The transverse-field Ising model on a pentagonal cupola, at Γ = 1

With Pauli matrices on 15 sites, H = C − Γ Σ Xᵢ and C = Σ J ZᵢZⱼ over 25 bonds:
J = 1 on the path 1–2–…–10, the path 11–12–…–15, 1–10, 1–11, 2–11, 3–12, 4–12, 5–13, 6–13, 7–14, 8–14, 9–15, 10–15, 11–15
Bound the lowest energy E₀.

Bounds are rounded outwards (lower ones down, upper ones up), and the values g(b) are rounded down before they are summed. Errors come from the printed bounds.

C is least, −13, in 100 configurations, such as {1,3,4,7,9,11,13} down, which frustrates 1–11, 3–4, 5–6, 8–14, 10–15, 14–15. So −13 − 15×1 = −28 ≤ E₀ ≤ −15, the energy with every X = 1. Give each site half of its bonds' energy, of size at most ½Σ|J|. Xᵢ anticommutes with that, so E₀ ≥ −10×√(1² + 1.5²) − 5×√(1² + 2²) ≥ −29.209. That ignores frustration. Sharing out only 0.35C, and bounding the rest by C's minimum, E₀ ≥ −0.65×13 − 10×√(1² + 0.525²) − 5×√(1² + 0.7²) ≥ −25.848.

No off-diagonal element is positive, so E₀ ≥ min Hψ/ψ over configurations, for any ψ > 0 (Barta). Take ψ = r^(C/2) with r = 0.713. If flipping site i raises C by 2bᵢ, then Hψ/ψ = Σ g(bᵢ) with g(b) = −b/2 − 0.713ᵇ, which is at least −2.259 at b = 4, −1.863 at 3, −1.509 at 2, −1.213 at 1, −1 at 0, −0.903 at −1, −0.968 at −2, −1.259 at −3, −1.87 at −4. The worst configuration at each value of C:
C | configurations | down spins of the worst | Hψ/ψ
−13 | 100 | {1,3,4,7,9,11,13} | 2g(4) + 3g(3) + g(2) + 7g(1) + 2g(0) ≥ −22.107
−11 | 450 | {3,4,7,9,11,13} | 3g(4) + 2g(3) + 6g(1) + 2g(0) + 2g(−1) ≥ −21.587
−9 | 1060 | {3,7,9,11,13} | 2g(4) + 3g(3) + g(2) + 3g(1) + 2g(0) + 4g(−1) ≥ −20.867
−7 | 2000 | {1,3,4,7,11,13} | 2g(4) + 2g(3) + g(2) + 5g(1) + g(0) + 2g(−1) + g(−2) + g(−3) ≥ −20.851
−5 | 3304 | {3,4,7,11,13} | 3g(4) + g(3) + 5g(1) + g(0) + 2g(−1) + g(−2) + 2g(−3) ≥ −20.997
−3 | 4610 | {1,3,5,9,11} | 4g(3) + g(2) + 3g(1) + 2g(0) + 2g(−1) + g(−2) + g(−3) + g(−4) ≥ −20.503
−1 | 5340 | {3,5,10,11} | g(4) + 3g(3) + 3g(1) + 2g(0) + 2g(−1) + g(−2) + 2g(−3) + g(−4) ≥ −20.649
1 | 5110 | {1,3,4,9,11} | 2g(3) + 2g(2) + 4g(1) + g(0) + 2g(−1) + 2g(−3) + 2g(−4) ≥ −20.66
3 | 4120 | {1,3,9,11} | 3g(3) + g(2) + 2g(1) + 2g(0) + 2g(−1) + 3g(−3) + 2g(−4) ≥ −20.847
5 | 2902 | {3,10,11} | g(4) + 2g(3) + 2g(1) + 2g(0) + 2g(−1) + 4g(−3) + 2g(−4) ≥ −20.993
7 | 1820 | {1,3,5} | 3g(3) + 2g(1) + 2g(−1) + 3g(−2) + 3g(−3) + 2g(−4) ≥ −20.242
9 | 1030 | {1,3,11} | 2g(3) + g(2) + g(1) + g(0) + 2g(−1) + g(−2) + 5g(−3) + 2g(−4) ≥ −20.257
11 | 520 | {3,11} | g(4) + g(3) + g(1) + g(0) + 2g(−1) + g(−2) + 6g(−3) + 2g(−4) ≥ −20.403
13 | 230 | {1,3} | 2g(3) + g(1) + 2g(−1) + 2g(−2) + 5g(−3) + 3g(−4) ≥ −20.586
15 | 100 | {1,11} | g(2) + 2g(1) + g(−1) + 2g(−2) + 7g(−3) + 2g(−4) ≥ −19.327
17 | 50 | {1,2} | 2g(1) + g(0) + 2g(−1) + 6g(−3) + 4g(−4) ≥ −20.266
19 | 20 | {1} | g(3) + 2g(−1) + g(−2) + 7g(−3) + 4g(−4) ≥ −20.93
25 | 2 | {} | 10g(−3) + 5g(−4) ≥ −21.94
So Barta's bound is E₀ ≥ −22.107.

The eigenvector certifies −20.20422 ≤ E₀ ≤ −20.20421. It has mean X ≈ 0.74, and weight ≈ 0.20 on the 100 minima of C. Optimized Barta and Rayleigh bounds, with sizes counted after symmetry, and errors from that upper end relative to the 5.20421 that it gains below −15:
  log ψ ∝ C (1 parameter): −22.093 (36%) and −20.014 (3.7%)
  a weight per bond (4 parameters): −21.444 (24%) and −20.068 (2.6%)
  + ZᵢZⱼ at distance 2 (8 parameters, 0.1 s): −20.640 (8.4%) and −20.177 (0.52%)
  + all ZᵢZⱼ (14 parameters): −20.508 (5.8%) and −20.192 (0.23%)
  + any function of each bᵢ (17 parameters, 0.2 s): −20.413 (4.0%) and −20.1989 (0.10%)
Minimizing ⟨H⟩ subject only to ⟨O†O⟩ ≥ 0 needs no enumeration. It gives −21.284 (21%; 44 moments) with O spanned by 1 and single Paulis, −21.197 (19%; 107 moments) with bond ZZ too and −20.397 (3.7%; 782 moments, 0.9 s) with all bond strings.

The two simple lower bounds at other fields, each retuned, with wC shared out among the sites and the rest bounded by C's minimum:
Γ | w | anticommutation ≥ | r | Barta ≥ | E₀ ≤
0.25 | 0.1 | −16.22 | 0.502 | −14.57 | −13.84
3 | 1 | −51.57 | 0.8637 | −48.52 | −46.95
10 | 1 | −152.11 | 0.9529 | −151.24 | −150.60